The 5pσ level of NeF¹⁸⁺ at R = 0.6 bohr

An electron in ℝ³ has H = −½Δ − 10/r_A − 9/r_B in atomic units, with A and B fixed 0.6 apart. In ξ = (r_A+r_B)/0.6 and η = (r_B−r_A)/0.6, 5pσ has axial angular momentum m = 0, 3 nodes in ξ and one node in η. We enclose the 5pσ eigenvalue E.

Bounds are rounded outwards (lower ones down, upper ones up). Gaps and percentages come from the printed numbers, unless stated otherwise.

At R = 0 the level is the 5p state of charge 19, at −361/50. 4sσ and 5pσ never cross, so at large R they end at −25/8 (n = 4 on A) and −81/32 (n = 4 on B), 5pσ with parabolic numbers n₁ = 3, n₂ = 0.

With E = −(50/9)p², 2r_Ar_B(H−E) splits into
X = −∂(ξ²−1)∂ + p²(ξ²−1) − 11.4ξ on ξ > 1 and Y = −∂(1−η²)∂ + p²(1−η²) − 0.6η on |η| < 1.
Let α be X's fourth eigenvalue, and β Y's second. Both grow with p, and they cancel at the p of 5pσ. So any p and λ with α ≥ λ ≥ −β prove E ≥ −(50/9)p², and the reverse inequalities prove the reverse.

For a lower bound take p = 1.13 and λ = −2.5, and put ν = 11.4/2p = 570/113 and x = 2.26(ξ−1). Expand in Laguerre functions, f = e^(−x/2) Σ cₖLₖ(x). X is the diagonal 4.52(k+1/2) − ν(ν−1) − 11.4, plus D†D with D = x d/dx + x/2 − 457/113. D†D is a sum of squares that link neighbouring k. Dropping the squares that reach k ≥ 6 can only lower X + 2.5. It leaves a diagonal tail ≥ 0.0798 and this form, exact in the proof and rounded here:
−27.04c₀² − 22.52c₁² − 18.00c₂² − 13.48c₃² − 8.960c₄² − 4.440c₅² + (4.044c₀ + c₁)² + (3.044c₁ + 2c₂)² + (2.044c₂ + 3c₃)² + (1.044c₃ + 4c₄)² + (0.04425c₄ + 5c₅)².
Gaussian elimination, here and below on the exact form, gives the pivots −10.7 (c₀), −10.7 (c₁), −6.36 (c₂), 2.52 (c₃), 0.119 (c₄), 20.1 (c₅). Each negative one counts an eigenvalue under λ, and with 3 negative pivots, α ≥ −2.5.

On series Σ (2l+1)uₗPₗ(η) of Legendre polynomials, Y − 2.5 has the form Σ [(2l+1)(l²+l−3.1)uₗ² + 0.6(l+1)(uₗ−uₗ₊₁)² + 1.2769(l+1)(l+2)(uₗ−uₗ₊₂)²/(2l+3)]. Dropping the squares that reach l ≥ 5 leaves a tail ≥ 26.9 and this symmetric 5×5 band matrix:
l | diagonal | to l+1 | to l+2 | pivot
0 | −1.649 | −0.6 | −0.8513 | −1.65
1 | 0.03228 | −1.2 | −1.532 | 0.251
2 | 20.54 | −1.8 | −2.189 | 17.8
3 | 68.03 | −2.4 | – | 55.7
4 | 156.7 | – | – | 156
With one negative pivot, β ≥ 2.5 and E ≥ −(50/9)(1.13)² ≥ −7.094.

For an upper bound keep every square, but set the coefficients with k ≥ 6 or l ≥ 5 to zero, which can only raise α and β. At p = 1.125, λ = −2.6 and ν = 76/15, X + 2.6 gives
−27.15c₀² − 22.65c₁² − 18.15c₂² − 13.65c₃² − 9.154c₄² − 4.654c₅² + (4.067c₀ + c₁)² + (3.067c₁ + 2c₂)² + (2.067c₂ + 3c₃)² + (1.067c₃ + 4c₄)² + (0.06667c₄ + 5c₅)² + (−0.9333c₅)²,
with pivots −10.6 (c₀), −10.7 (c₁), −6.37 (c₂), 2.52 (c₃), −0.367 (c₄), 21.5 (c₅), so α < −2.6. Y − 2.6 gives Σ [(2l+1)(l²+l−3.2)uₗ² + 0.6(l+1)(uₗ−uₗ₊₁)² + 1.265625(l+1)(l+2)(uₗ−uₗ₊₂)²/(2l+3)]:
l | diagonal | to l+1 | to l+2 | pivot
0 | −1.756 | −0.6 | −0.8438 | −1.76
1 | −0.2813 | −1.2 | −1.519 | −0.0763
2 | 20.01 | −1.8 | −2.170 | 31.3
3 | 70.13 | −2.4 | – | 91.8
4 | 162.2 | – | – | 162
With 2 negative pivots, β < 2.6 and E < −7.031.

Keeping N Laguerre and L Legendre terms, and tuning p, gives these bounds on E. The spreads are the distances between the two bounds on α, and on β, at the true p.
N | L | α spread | β spread | lower | upper | gap/(−E) | time
0 | 0 | – | – | −12.4 | none | – | 6 ms
5 | 3 | 5 | 0.5 | −8.18 | −7.06 | 16% | 7 ms
6 | 3 | 0.006 | 0.5 | −7.25 | −7.06 | 2.7% | 8 ms
6 | 5 | 0.006 | 0.0005 | −7.0689 | −7.0675 | 0.020% | 8 ms
8 | 5 | 3×10⁻⁷ | 0.0005 | −7.06777 | −7.06758 | 0.0027% | 8 ms
8 | 7 | 3×10⁻⁷ | 6×10⁻⁸ | −7.06759031 | −7.06759017 | 2.0×10⁻⁶% | 7 ms
The first row, with no squares, solves 14p + 5.7/p − 32.49/p² = 10. With long cuts but one whole group of squares omitted, the bound is −11.6 without D†D (64% too low), −7.32 without 0.6(1−η) (3.6% too low) and −7.27 without p²(1−η²) (2.9% too low).

Uncertified, the eigenfunctions of X and Y for 5pσ have ⟨ξ⟩ = 3.108, ⟨ξ²⟩ = 15.77, ⟨η⟩ = −0.177 and ⟨η²⟩ = 0.598. So ⟨1/r_A⟩ = (10/3)(3.108 − 0.177)/(15.77 − 0.598) = 0.644, ⟨1/r_B⟩ = (10/3)(3.108 + 0.177)/(15.77 − 0.598) = 0.722. Their unrounded values give ⟨−½Δ⟩ = 5.87 and, by the virial theorem, dE/dR = 2.0.

Changing the number of η nodes from 1, cuts that reach a gap of 0.01% before rounding give:
level | ξ, η nodes | p | N | L | E
4sσ | 3, 0 | 1.2 | 6 | 5 | [−7.7452, −7.7451]
5pσ | 3, 1 | 1.1 | 7 | 5 | [−7.0678, −7.0675]
6dσ | 3, 2 | 1.0 | 8 | 5 | [−5.6890, −5.6885]
7fσ | 3, 3 | 0.85 | 11 | 6 | [−3.9972, −3.9970]
8gσ | 3, 4 | 0.72 | 16 | 7 | [−2.8943, −2.8941]